Quantum free energy of a double well coupled to two oscillators at T = 1/2

With ħ and Boltzmann's constant 1, H = (p_x² + p_y² + p_z²)/2 + V on the whole of space, and V = −4x² + (1/2)(−(1/2)x + y)² + (9/2)(−(1/2)x + z)² + x⁴. Bound F = −T ln Z, where Z = tr e^(−H/T).

Bounds are rounded outwards (lower ones down, upper ones up), and the gaps between them come from the printed numbers, unless stated otherwise.

Expanded, V = x⁴ − (11/4)x² − (1/2)xy − (9/2)xz + (1/2)y² + (9/2)z².

Take a Gaussian state centred at (63/50, 63/100, 63/100) with covariances [7/50, 1/50, 3/100; 1/50, 67/100, 1/100; 3/100, 1/100, 9/50] in position and [32/17, −1/17, −5/17; −1/17, 11/17, 0; −5/17, 0, 25/17] in momentum. By Wick, ⟨x⁴⟩ ≈ 3.91286, ⟨x²⟩ ≈ 1.7276, ⟨xy⟩ ≈ 0.8138, ⟨xz⟩ ≈ 0.8238, ⟨y²⟩ ≈ 1.0669 and ⟨z²⟩ ≈ 0.5769, so ⟨H⟩ ≈ 2.00000 + 3.91286 − 4.75090 − 0.40690 − 3.70710 + 0.53345 + 2.59605 ≈ 0.1775. The covariances' product has eigenvalues (n + ½)² = 0.2516, 0.2577, 0.4325, and those Bose occupations give the entropy S = Σ[(n + 1)ln(n + 1) − n ln n] ≈ 0.5175. Any state has ⟨H⟩ − TS ≥ F (Gibbs–Bogoliubov), so F ≤ −0.0812.

Oscillator states |n,m,l⟩ of frequencies 31/8, 1 and 3 about (−5/4, −5/8, −5/8) have ⟨H⟩ ≈ 0.09990n² + 3.747n + m + 3l + 0.06494, whose lowest values are 0.065, 1.065, 2.065, 3.065, 3.065, 3.912, 4.065. By Peierls's inequality their Boltzmann factors sum to at most Z, so all those with n, m, l ≤ 9 together give F ≤ −0.0092.

From below, V = (83/60)x² − (1/2)xy − (9/2)xz + (1/2)y² + (9/2)z² − 961/225 + P with P = (x² − 31/15)² ≥ 0. Dropping P lowers every level, and leaves a harmonic well with floor −961/225, Hessian [83/30, −1/2, −9/2; −1/2, 1, 0; −9/2, 0, 9] and ω² = 0.1713, 1.2329, 11.3624. The floor plus Σ T ln(2 sinh(ω/2T)), about −4.2711 − 0.0803 + 0.4977 + 1.6848, gives F ≥ −2.1689.

Another split, picked for its gap in a larger basis, is V = (13/4)x² − (1/2)xy − (9/2)xz + (1/2)y² + (9/2)z² − 9 + P with P = (x² − 3)². Now keep P, and let Π project on the harmonic well's states of few quanta. The levels of ΠHΠ bound F from above. Replacing P by the smaller PΠ(ΠPΠ)⁻¹ΠP (Bazley–Fox) bounds it from below, and changes only finitely many harmonic levels, so the rest sum exactly. Gaps are relative to the estimated mean energy above V's minimum, Δ ≈ 4.13.
quanta | states | F ≥ | F ≤ | gap/Δ | time
1 | 4 | −4.150 | 1.368 | 134% | 0.01 s
2 | 10 | −3.206 | 0.416 | 88% | 0.02 s
3 | 20 | −2.272 | −0.082 | 53% | 0.03 s
4 | 35 | −1.401 | −0.331 | 26% | 0.04 s
6 | 84 | −0.554 | −0.419 | 3.3% | 0.1 s
8 | 165 | −0.481 | −0.465 | 0.39% | 0.4 s
11 | 364 | −0.4761 | −0.4742 | 0.046% | 2 s
14 | 680 | −0.47565 | −0.47541 | 0.0058% | 4 s
With 165 states the first levels lie in [−0.076, −0.067], [−0.03, −0.01], [0.92, 0.95], [0.93, 0.98], [1.87, 1.97], [1.90, 1.98], [2.12, 2.15]. With the first split, 84 states would leave an unrounded gap of 27% of Δ. That split's harmonic bound beats the first row's lower bound.

These are the bounds on F over a range of temperatures, with each simple method's parameters chosen anew.
T | harmonic: F ≥ | 680 states | Gaussian: F ≤ | Peierls: F ≤
1 | −3.268 | [−1.330, −1.328] | −0.559 | −0.466
1/2 | −2.169 | [−0.476, −0.475] | −0.081 | −0.009
1/4 | −1.849 | [−0.228, −0.227] | −0.008 | 0.061
1/8 | −1.756 | [−0.138, −0.137] | −0.005 | 0.063